Is Seidl's plan optimal for five particles with a Lorentzian repulsion?

On a continuous line, the unit cells from x = 0 to 13 have constant densities ρ = A 0.05, B 0.15, C 0.25, D 0.4, E 0.6, F 0.7, G 0.75, H 0.7, J 0.55, K 0.4, L 0.25, M 0.15, P 0.05. Pairs at distance d repel with w = 9/(d² + 9). V is the least mean repulsion of any plan, a joint distribution of the 5 positions with density ρ.

Bounds on V are rounded outwards (lower ones down, upper ones up), and percentages come from the printed numbers. Numbers after “at least” are rounded down, and those after “within” up, as is the constant κ.

With ∫xρ = 32.4 and ∫x²ρ ≈ 242.6667, the mean d² of a pair is at most (1/2)(242.6667 − 1049.76/5) ≈ 16.357, which would need a fixed centre of mass. As w is falling and convex in d², V ≥ 3.549.

The running totals of ρ are 0.05, 0.2, 0.45, 0.85, 1.45, 2.15, 2.9, 3.6, 4.15, 4.55, 4.8, 4.95, 5. Seidl's plan puts particles where they reach t, t + 1, t + 2, t + 3 and t + 4, for t uniform in (0, 1), moving linearly through
t | positions | repulsion, at the unrounded positions
0 | 0, 4.25, 5.79, 7.14, 8.73 | 4.542
0.05 | 1, 4.33, 5.86, 7.21, 8.82 | 4.780
0.15 | 1.67, 4.5, 6, 7.36, 9 | 4.945
0.2 | 2, 4.58, 6.07, 7.43, 9.13 | 5.022
0.45 | 3, 5, 6.4, 7.79, 9.75 | 5.190
0.55 | 3.25, 5.14, 6.53, 7.93, 10 | 5.190
0.6 | 3.38, 5.21, 6.6, 8, 10.2 | 5.157
0.8 | 3.88, 5.5, 6.87, 8.36, 11 | 5.025
0.85 | 4, 5.57, 6.93, 8.45, 11.33 | 4.947
0.9 | 4.08, 5.64, 7, 8.55, 11.67 | 4.856
0.95 | 4.17, 5.71, 7.07, 8.64, 12 | 4.773
1 | 4.25, 5.79, 7.14, 8.73, 13 | 4.533
Integrating over t gives V ≤ 5.0057. The plan would be optimal if w were convex in d, but w is concave below d ≈ 1.73. The tangent at d = 3 stays under w down to 0, and using it on that stretch makes w convex and gives V ≥ 4.8499. The two differ because neighbours come within 1.36.

A plan on cell centres becomes a continuous one, with the same distances, when all particles slide together across their cells. This one gives V ≤ 5.054:
probability | cells | d | repulsion, rounded
0.05 | AEGHK | 4, 6, 7, 9, 2, 3, 5, 1, 3, 2 | 4.364
0.15 | BEGHK | 3, 5, 6, 8, 2, 3, 5, 1, 3, 2 | 4.637
0.1 | CEGHK | 2, 4, 5, 7, 2, 3, 5, 1, 3, 2 | 5.022
0.15 | CFFJJ | 3, 3, 6, 6, 0, 3, 3, 3, 3, 0 | 5.400
0.05 | DFGHK | 2, 3, 4, 6, 1, 2, 4, 1, 3, 2 | 5.797
0.1 | DFGHL | 2, 3, 4, 7, 1, 2, 5, 1, 4, 3 | 5.324
0.05 | DFGJL | 2, 3, 5, 7, 1, 3, 5, 2, 4, 2 | 5.022
0.15 | DFGJM | 2, 3, 5, 8, 1, 3, 6, 2, 5, 3 | 4.637
0.05 | DFGJP | 2, 3, 5, 9, 1, 3, 7, 2, 6, 4 | 4.364
0.05 | EEGHK | 0, 2, 3, 5, 2, 3, 5, 1, 3, 2 | 6.006
0.1 | EEHHL | 0, 3, 3, 6, 3, 3, 6, 0, 3, 3 | 5.400

For a lower bound, take any plan and round each coordinate up or down at random, independently and without bias, to a mesh of spacing h. That adds a variance of h²/6 on average, so if w″ ≤ κ the repulsion rises by at most κh²/6 for each pair, or 5κh²/3 in all. Here w″ peaks at d² = 9, and κ = 0.0556 suffices. Whatever the plan, each cell's weight goes equally to its ends, giving node occupations m. So for any potential u on the nodes, the rounded plan costs at least the mesh bound, Σmu + min(repulsion − Σu), minimized over all their configurations. For h = 1, with an optimal u rounded:
x = 0, 1, 2, 3, 4, 5, 6, 7, 8, 9, 10, 11, 12, 13: m = 0.025, 0.1, 0.2, 0.325, 0.5, 0.65, 0.725, 0.725, 0.625, 0.475, 0.325, 0.2, 0.1, 0.025; u = 0, 0.273, 0.594, 1.036, 1.523, 1.828, 2.023, 2.023, 1.828, 1.523, 1.036, 0.594, 0.273, 0
Rounded down, Σmu is 7.7145 and the minimum is −2.7295, with particles at 3, 5, 6, 8 and 10.

Finer meshes, with upper bounds from sliding plans across cells of side h (the best of which stands for V in gap/V), give
h | nodes | mesh bound | 5κh²/3, rounded up | V ≥ | V ≤ | gap/V | time
1 | 14 | 4.985 | 0.093 | 4.892 | 5.054 | 3.2% | 0.04 s
1/2 | 27 | 4.997 | 0.024 | 4.973 | 5.018 | 0.90% | 0.3 s
1/4 | 53 | 5.0024 | 0.0058 | 4.9966 | 5.0071 | 0.21% | 5 s

The best of these bounds are 4.9966 ≤ V ≤ 5.0057, so Seidl's plan is within 0.19%, but not proved optimal. Changing the range in w = s/(d² + s), and taking the better of the mesh h = 1/4 and the bounds from Seidl's plan:
s | V ≥ | V ≤ | Seidl's plan | which is
1 | 1.4142 | 1.4143 | 1.4143 | optimal, as the tangent at d = 1 leaves w unchanged at all its distances
4 | 3.4478 | 3.4585 | 3.4585 | within 0.32%, but not proved optimal
25 | 6.8910 | 6.8971 | 6.9314 | too high by at least 0.49%
81 | 8.5523 | 8.5556 | 8.5985 | too high by at least 0.50%